The first heavy-hole miniband of a GaAs/AlGaAs superlattice with eight layers in 25.2 nm

At zero in-plane momentum, a heavy hole's envelope u(z) has H = −(d/dz) p (d/dz) + V, with p = (38.1/m) meV nm² for a relative mass m. These model layers repeat without end:

layer | material | d (nm) | V (meV) | m
1 | Al0.2Ga0.8As | 2 | 100 | 0.37
2 | GaAs | 6 | 0 | 0.35
3 | Al0.3Ga0.7As | 1.2 | 150 | 0.38
4 | GaAs | 6 | 0 | 0.35
5 | Al0.2Ga0.8As | 2 | 100 | 0.37
6 | GaAs | 4 | 0 | 0.35
7 | Al0.4Ga0.6As | 0.5 | 200 | 0.39
8 | GaAs | 3.5 | 0 | 0.35

Enclose miniband 1 for all Bloch vectors, in meV.

All bounds are rounded outwards (lower ones down, upper ones up). Widths, gaps and percentages come from the printed bounds.

A free (Neumann) cut lets u jump, so it can only lower the levels. A hard (Dirichlet) one forces u = 0, and can only raise them. Neither leaves any dependence on the Bloch vector. Cutting all eight interfaces leaves boxes with levels V + p(jπ/d)², from j = 0 if free and j = 1 if hard. Here p ≈ 103, 108.857, 100.3, 108.857, 103, 108.857, 97.7, 108.857 and pπ²/d² ≈ 254, 29.8, 687, 29.8, 254, 67.1, 3857, 87.7. Rounded outwards, the free levels start 0, 0 and the hard ones 30, 30.

Cutting through the middles of layers 1, 3, 5 and 7 leaves four wells.

between layers | lowest free levels ≥ | lowest hard levels ≤
1 and 3 | 13.67, 53.87 | 19.79, 78.94
3 and 5 | 13.67, 53.87 | 19.79, 78.94
5 and 7 | 19.68 | 41.57
7 and 1 | 22.85 | 51.10

Sorted, these put miniband 1 in [13.67, 19.79] and miniband 2 above 13.67, which doesn't separate them.

Each level is certified by a count. A layer's solution with end values u and w gives ⟨H − E⟩ = a(u² + w²) − 2buw, where q = √(|E − V|/p), a = pq cot qd and b = pq/sin qd (hyperbolic if E < V). Adding these forms gives an exact Schur complement, a cyclic matrix in which neighbouring interfaces couple by −b (the last by +b if u is antiperiodic). So the levels below E number Σ ⌊qd/π⌋, over layers with E > V, plus that matrix's negative pivots (Wittrick–Williams).

By Floquet theory the bottom of miniband 1 is the first periodic level. At E = 14.53, with p and q unrounded in the later columns:

layer | E − V | q | qd | a | b
1 | −85.47 | 0.9111 | 1.822 | 98.851 | 31.151
2 | 14.53 | 0.3653 | 2.192 | −28.469 | 48.910
3 | −135.47 | 1.1624 | 1.395 | 131.803 | 61.557
4 | 14.53 | 0.3653 | 2.192 | −28.469 | 48.910
5 | −85.47 | 0.9111 | 1.822 | 98.851 | 31.151
6 | 14.53 | 0.3653 | 1.461 | 4.369 | 40.010
7 | −185.47 | 1.3779 | 0.689 | 225.360 | 180.744
8 | 14.53 | 0.3653 | 1.279 | 11.958 | 41.529

From the interface before layer 1, the diagonal is 110.809, 70.382, 103.334, 103.334, 70.382, 103.220, 229.729, 237.318 and the corner entry −41.529. These rounded entries have pivots 111, 61.6, 64.5, 44.6, 16.7, 45.3, 194, 4.6, of the same signs as the exact ones, so the count is 0 + 0 = 0 and the bottom is above 14.53.

The top of miniband 1 is the first antiperiodic level. At E = 14.68:

layer | E − V | q | qd | a | b
1 | −85.32 | 0.9103 | 1.821 | 98.781 | 31.176
2 | 14.68 | 0.3672 | 2.203 | −29.304 | 49.566
3 | −135.32 | 1.1617 | 1.394 | 131.755 | 61.577
4 | 14.68 | 0.3672 | 2.203 | −29.304 | 49.566
5 | −85.32 | 0.9103 | 1.821 | 98.781 | 31.176
6 | 14.68 | 0.3672 | 1.469 | 4.087 | 40.184
7 | −185.32 | 1.3773 | 0.689 | 225.337 | 180.755
8 | 14.68 | 0.3672 | 1.285 | 11.734 | 41.662

From the interface before layer 1, the diagonal is 110.515, 69.477, 102.451, 102.451, 69.477, 102.868, 229.424, 237.071 and the corner entry 41.662. These rounded entries have pivots 111, 60.7, 62.0, 41.3, 9.9, 5.0, −92.9, 68.9, of the same signs as the exact ones, so the count is 0 + 1 = 1 and the top is below 14.68.

Bisecting on the same count gives the levels for each choice of cut:

cut at | bottom ≥ | top ≤ | excess over the last row's width | time
every interface | 0 | 30 | 2.2×10⁴% | –
every barrier | 13.67 | 19.79 | 4367% | 0.3 s
middle of layer 1 only | 14.05 | 15.09 | 659% | 0.1 s on average
middle of layer 2 only | 14.29 | 16.11 | 1228% | –
middle of layer 3 only | 14.53 | 17.66 | 2185% | –
middle of layer 4 only | 14.30 | 16.16 | 1258% | –
middle of layer 5 only | 14.06 | 15.12 | 674% | –
middle of layer 6 only | 14.514 | 14.712 | 45% | –
middle of layer 7 only | 14.537 | 14.676 | 1.5% | –
middle of layer 8 only | 14.524 | 14.702 | 30% | –
no cut | 14.539 | 14.676 | – | 0.1 s

The free cut in layer 1 loses about 0.49 at the bottom. Adding γu² just after it and subtracting γu² just before it changes nothing in the uncut crystal, but makes the bound 14.393 at γ = 28, 14.539 at γ = 56 and −33.604 at γ = 110 meV nm. These γ are chosen from the uncut crystal's edge state, as about half, once and twice its p(du/dz)/u ≈ 55.6 there.

With no cut, the bottom is also at most 14.540 and the top at least 14.675, so the width lies in [0.135, 0.137]. Miniband 2 starts in [17.662, 17.663], so the gap above lies in [2.986, 2.988].